The anatomy of a DQG certificate for the pentadienyl anion (C₅H₇⁻) with C1–H2 and C5–H7 at 2.2 Å, (10e, 9o)

The model geometry is planar C2v, with these bond lengths in Å: C1–C2, C4–C5 1.36; C2–C3, C3–C4 1.40; C1–H1, C5–H6 1.08; C1–H2, C5–H7 1.08; C2–H3, C4–H5 1.09; C3–H4 1.09. Angles: C4–C3–C2 124°, C1–C2–C3 128°, H3–C2–C3 116°, H1–C1–C2 122°, H2–C1–C2 122°. Dihedrals: C4–C3–C2–C1 180°, H1–C1–C2–C3 180°. From there C1–H2 and C5–H7 are set to 2.2 Å, the pieces moving rigidly. H is the Coulomb Hamiltonian of 10 electrons in the 9 natural orbitals of a ¹A₁ CASSCF/6-31G solution, with 14 inner orbitals (8 a₁, 6 b₂) kept full. This finite model is defined by its integrals in double precision, and its lower bounds say nothing about the continuum.

Orbitals (C2v labels; main atomic weights):
1 (b₁): π(C2–C3, C3–C4); C3 2p 52%, C2/C4 2p 46%
2 (a₂): π(C1–C2, C4–C5); C1/C5 2p 52%, C2/C4 2p 48%
3 (b₁): nonbonding π; C1/C5 2p 78%, C3 2p 15%
4 (a₁): σ(C1–H2, C5–H7); H2/H7 1s 55%, C1/C5 2p 34%
5 (b₂): σ(C1–H2, C5–H7); H2/H7 1s 57%, C1/C5 2p 33%
6 (a₁): σ*(C1–H2, C5–H7); H2/H7 1s 44%, C1/C5 2p 41%
7 (b₂): σ*(C1–H2, C5–H7); H2/H7 1s 42%, C1/C5 2p 42%
8 (a₂): π*(C1–C2, C4–C5); C2/C4 2p 51%, C1/C5 2p 47%
9 (b₁): π*(C–C); C2/C4 2p 48%, C3 2p 30%

The determinant Φ with occupations |222220000⟩ lies at −192.8676 hartree. E is H's lowest singlet eigenvalue, in millihartree (mEh) from there, and −E will be called the correlation energy. Which spin and symmetry blocks of the D, Q and G conditions carry the lower bound, and which squares hold its slack?

Energy bounds are rounded outwards (lower ones down, upper ones up). The gaps and percentages that follow come from the printed numbers, except the channels' shares in Φ and Ψ, which are rounded to add up to 100%.

⟨H⟩ is linear in the one- and two-electron density matrices (the moments), so its minimum under conditions that every state obeys is a lower bound, here certified in interval arithmetic. The minimizing moments are called the optimum. With annihilators a, occupations n = a†a and their total N, ⟨B†B⟩ ≥ 0 for any linear combination B of monomials aa (D), a†a† (Q) or a†a (G). For aaa (T1) or a†aa (T2), the three-electron terms cancel in ⟨B†B + BB†⟩ ≥ 0. T2′ is ⟨B†B + CC†⟩ ≥ 0, where C is of type a†aa and B adds single annihilators to it. The moments are spin-invariant, and obey the sum rules ⟨X(N − 10)⟩ = ⟨XS_z⟩ = 0 for X = 1 or a†a. So the 10 electrons form 15 singlet and 30 triplet pairs, and the 8 holes 10 and 18. The singlet operators are P(p,q) = (a_p↑a_q↓ + a_q↑a_p↓)/√2, P(p,p) = a_p↑a_p↓ and C(p,q) = (a†_p↑a_q↑ + a†_p↓a_q↓)/√2, and the triplets are represented by R(p,q) = a_p↑a_q↑ and M(p,q) = a†_p↑a_q↓. Each condition thus splits into a singlet and a triplet channel, which are matrices with a row for each operator.

Full CI (1,368 ¹A₁ functions) gives a state Ψ with the leading weights |222220000⟩ 0.687, |222111100⟩ 0.100, |222202000⟩ 0.026, |222022000⟩ 0.025, |222200200⟩ 0.025, |222020200⟩ 0.024 and occupations 1.984, 1.945, 1.900, 1.735, 1.732, 0.270, 0.267, 0.116, 0.052. Ψ proves E ≤ −198.136 and is numerically exact, so a lower bound's gap to that is its own slack. DQG gives E ≥ −231.7 in 0.2 s, a gap of 33.564 mEh, or 17% of the correlation energy.

The multipliers found write H − L = Σ w B†B, with L the bound and w ≥ 0 in mEh, up to the sum rules and the spin average. So in Φ the squares add up to −L = 231.7 mEh. These are the largest, with the leading terms of each normalized B (all such details are uncertified).
block | terms of B that annihilate Φ | its other terms | w | ⟨B†B⟩ in Φ | product
G singlet B₂ | 0.41 C(3,8) + 0.38 C(8,9) − 0.37 C(2,3) + … | 0.10 C(8,3) − 0.10 C(7,4) + 0.10 C(6,5) − 0.02 C(9,2) + … | 1042 | 0.031 | 32.3
G singlet A₁ | 0.49 C(4,6) − 0.47 C(5,7) − 0.27 C(8,8) + … | 0.25 C(5,5) + 0.24 C(4,4) − 0.21 C(7,5) + 0.21 C(6,4) − 0.20 C(2,2) + … | 256 | 0.091 | 23.3
G singlet A₁ | 0.52 C(3,9) − 0.52 C(2,8) − 0.28 C(9,9) + … | −0.36 C(1,1) − 0.13 C(8,2) + 0.13 C(4,4) + 0.13 C(5,5) + 0.12 C(9,3) + … | 421 | 0.048 | 20.2
Q singlet B₂ | 0.58 P†(4,5) + 0.54 P†(5,6) − 0.53 P†(4,7) + … | −0.22 P†(6,7) + … | 325 | 0.050 | 16.3
That is 40% of the sum.

In Ψ they add up to the gap, and the bound would be exact if every B annihilated Ψ. These are the largest there.
block | terms of B that annihilate Φ | its other terms | w | ⟨B†B⟩ in Ψ | product
G singlet B₂ | 0.41 C(3,8) + 0.38 C(8,9) − 0.37 C(2,3) + … | 0.10 C(8,3) − 0.10 C(7,4) + 0.10 C(6,5) − 0.02 C(9,2) + … | 1042 | 0.0048 | 5.00
G singlet A₁ | 0.52 C(3,9) − 0.52 C(2,8) − 0.28 C(9,9) + … | −0.36 C(1,1) − 0.13 C(8,2) + 0.13 C(4,4) + 0.13 C(5,5) + 0.12 C(9,3) + … | 421 | 0.0090 | 3.79
D singlet A₁ | 0.65 P(9,9) + 0.61 P(8,8) − 0.26 P(3,9) + … | 0.18 P(3,3) + 0.11 P(1,1) + 0.11 P(2,2) + 0.06 P(1,3) + 0.05 P(5,5) + … | 183 | 0.0087 | 1.59
G singlet B₂ | 0.47 C(5,6) − 0.46 C(4,7) − 0.33 C(6,7) + … | 0.14 C(6,5) − 0.14 C(7,4) + 0.10 C(8,3) + 0.05 C(8,1) + … | 158 | 0.0093 | 1.47
That is 35% of the sum.

Each channel's share of those two sums, over all its squares before rounding, and the bound without it:
channel | rows | in Φ | in Ψ | E ≥ without it | factor on the gap
D singlet | 45 | 20% | 16% | −241.3 | ×1.29
D triplet | 36 | < 1% | 3% | −231.9 | ×1.01
Q singlet | 45 | 32% | 18% | −263.7 | ×1.95
Q triplet | 36 | < 1% | 4% | −234.5 | ×1.08
G singlet | 81 | 40% | 47% | −1783 | ×47.2
G triplet | 81 | 8% | 12% | −241.8 | ×1.30

Without the G singlet, the optimum violates G, for example on orbitals 2 [π(C1–C2, C4–C5)], 3 [nonbonding π] and 6, 7 [σ*(C1–H2, C5–H7)]. Take B₁ = a†₇↓a₆↓, B₂ = a†₆↑a₇↑ and B₃ = a†₂↑a₃↑.
rounded mean of | Ψ | optimum
B₁†B₁ = n₆↓(1−n₇↓) = n₆↓ − n₆↓n₇↓ | 0.117 | 0.311
B₂†B₂ = (1−n₆↑)n₇↑ = n₇↑ − n₆↑n₇↑ | 0.116 | 0.310
B₃†B₃ = (1−n₂↑)n₃↑ = n₃↑ − n₂↑n₃↑ | 0.026 | 0.251
B₁†B₂ = a†₆↓a₇↓a†₆↑a₇↑ = a†₆↑a†₆↓a₇↓a₇↑ | 0.055 | −0.373
B₁†B₃ = a†₆↓a₇↓a†₂↑a₃↑ = a†₂↑a†₆↓a₇↓a₃↑ | 0.002 | 0.246
B₂†B₃ = a†₇↑a₆↑a†₂↑a₃↑ = a†₂↑a†₇↑a₆↑a₃↑ | 0.002 | 0.184
For B = B₁ + B₂ − B₃, the last column gives ⟨B†B⟩ = 0.311 + 0.310 + 0.251 − 2×0.373 − 2×0.246 − 2×0.184 = −0.734, against 0.361 in Ψ.

Without the Q singlet, the optimum violates Q, for example on orbitals 4 [σ(C1–H2, C5–H7)] and 6, 7 [σ*(C1–H2, C5–H7)]. Take B₁ = a†₇↑a†₇↓, B₂ = a†₆↑a†₆↓ and B₃ = a†₄↑a†₄↓.
rounded mean of | Ψ | optimum
B₁†B₁ = (1−n₇↑)(1−n₇↓) = 1 − n₇↑ − n₇↓ + n₇↑n₇↓ | 0.805 | 0.674
B₂†B₂ = (1−n₆↑)(1−n₆↓) = 1 − n₆↑ − n₆↓ + n₆↑n₆↓ | 0.803 | 0.627
B₃†B₃ = (1−n₄↑)(1−n₄↓) = 1 − n₄↑ − n₄↓ + n₄↑n₄↓ | 0.071 | 0.032
B₁†B₂ = a₇↓a₇↑a†₆↑a†₆↓ = a†₆↑a†₆↓a₇↓a₇↑ | 0.055 | −0.104
B₁†B₃ = a₇↓a₇↑a†₄↑a†₄↓ = a†₄↑a†₄↓a₇↓a₇↑ | −0.163 | −0.132
B₂†B₃ = a₆↓a₆↑a†₄↑a†₄↓ = a†₄↑a†₄↓a₆↓a₆↑ | −0.163 | −0.158
For B = B₁ + B₂ + 3B₃, the last column gives ⟨B†B⟩ = 0.674 + 0.627 + 9×0.032 − 2×0.104 − 6×0.132 − 6×0.158 = −0.359, against 0.401 in Ψ.

Without the G triplet, the optimum violates G, for example on orbitals 8 [π*(C1–C2, C4–C5)] and 9 [π*(C–C)]. Take B₁ = a†₉↑a₈↓ and B₂ = a†₈↑a₉↓.
rounded mean of | Ψ | optimum
B₁†B₁ = n₈↓(1−n₉↑) = n₈↓ − n₈↓n₉↑ | 0.046 | 0.041
B₂†B₂ = (1−n₈↑)n₉↓ = n₉↓ − n₈↑n₉↓ | 0.014 | −0.004
B₁†B₂ = a†₈↓a₉↑a†₈↑a₉↓ = −a†₈↑a†₈↓a₉↓a₉↑ | −0.015 | −0.026
The last column's −0.004 for B₂ is already impossible, and the cross term makes it worse. For B = B₁ + 2B₂, ⟨B†B⟩ = 0.041 − 4×0.004 − 4×0.026 = −0.079, against 0.042 in Ψ.

Without the D singlet, the optimum violates D, for example on orbitals 4, 5 [σ(C1–H2, C5–H7)] and 6, 7 [σ*(C1–H2, C5–H7)]. Take B₁ = a₅↓a₄↑ and B₂ = a₇↓a₆↑.
rounded mean of | Ψ | optimum
B₁†B₁ = n₄↑n₅↓ | 0.805 | 0.833
B₂†B₂ = n₆↑n₇↓ | 0.072 | 0.007
B₁†B₂ = a†₄↑a†₅↓a₇↓a₆↑ | 0.166 | 0.127
In the last column the cross term's size exceeds the Cauchy–Schwarz limit √(0.833×0.007) = 0.076. For B = B₁ − 5B₂, ⟨B†B⟩ = 0.833 + 25×0.007 − 10×0.127 = −0.262, against 0.945 in Ψ.

Without the Q triplet, the optimum violates Q, for example on orbitals 4, 5 [σ(C1–H2, C5–H7)] and 6, 7 [σ*(C1–H2, C5–H7)]. Take B₁ = a†₄↑a†₇↑ and B₂ = a†₅↑a†₆↑.
rounded mean of | Ψ | optimum
B₁†B₁ = (1−n₄↑)(1−n₇↑) = 1 − n₄↑ − n₇↑ + n₄↑n₇↑ | 0.059 | 0.053
B₂†B₂ = (1−n₅↑)(1−n₆↑) = 1 − n₅↑ − n₆↑ + n₅↑n₆↑ | 0.059 | 0.049
B₁†B₂ = a₇↑a₄↑a†₅↑a†₆↑ = a†₅↑a†₆↑a₇↑a₄↑ | 0.056 | 0.066
In the last column the cross term's size exceeds the Cauchy–Schwarz limit √(0.053×0.049) = 0.051. For B = B₁ − B₂, ⟨B†B⟩ = 0.053 + 0.049 − 2×0.066 = −0.030, against 0.006 in Ψ.

Dropping a single symmetry block of G gives these lower bounds, and factors on the gap.
symmetry | rows | singlet | triplet
A₁ | 21 | −473 (×8.19) | −238.3 (×1.20)
A₂ | 20 | −233.3 (×1.05) | −231.7 (×1.00)
B₁ | 20 | −233.4 (×1.05) | −231.7 (×1.00)
B₂ | 20 | −1762 (×46.6) | −238.6 (×1.21)

Adding three-index channels to DQG, one at a time:
added | rows | E ≥ | gap closed | seconds
T1 doublet | 240 | −213.10 | 55% | 0.3
T1 quartet | 84 | −227.9 | 11% | 0.2
T2′ doublet | 738 | −201.81 | 89% | 2.0
T2′ quartet | 324 | −220.1 | 35% | 0.4
all four | 1386 | −199.808 | 95% | 3.0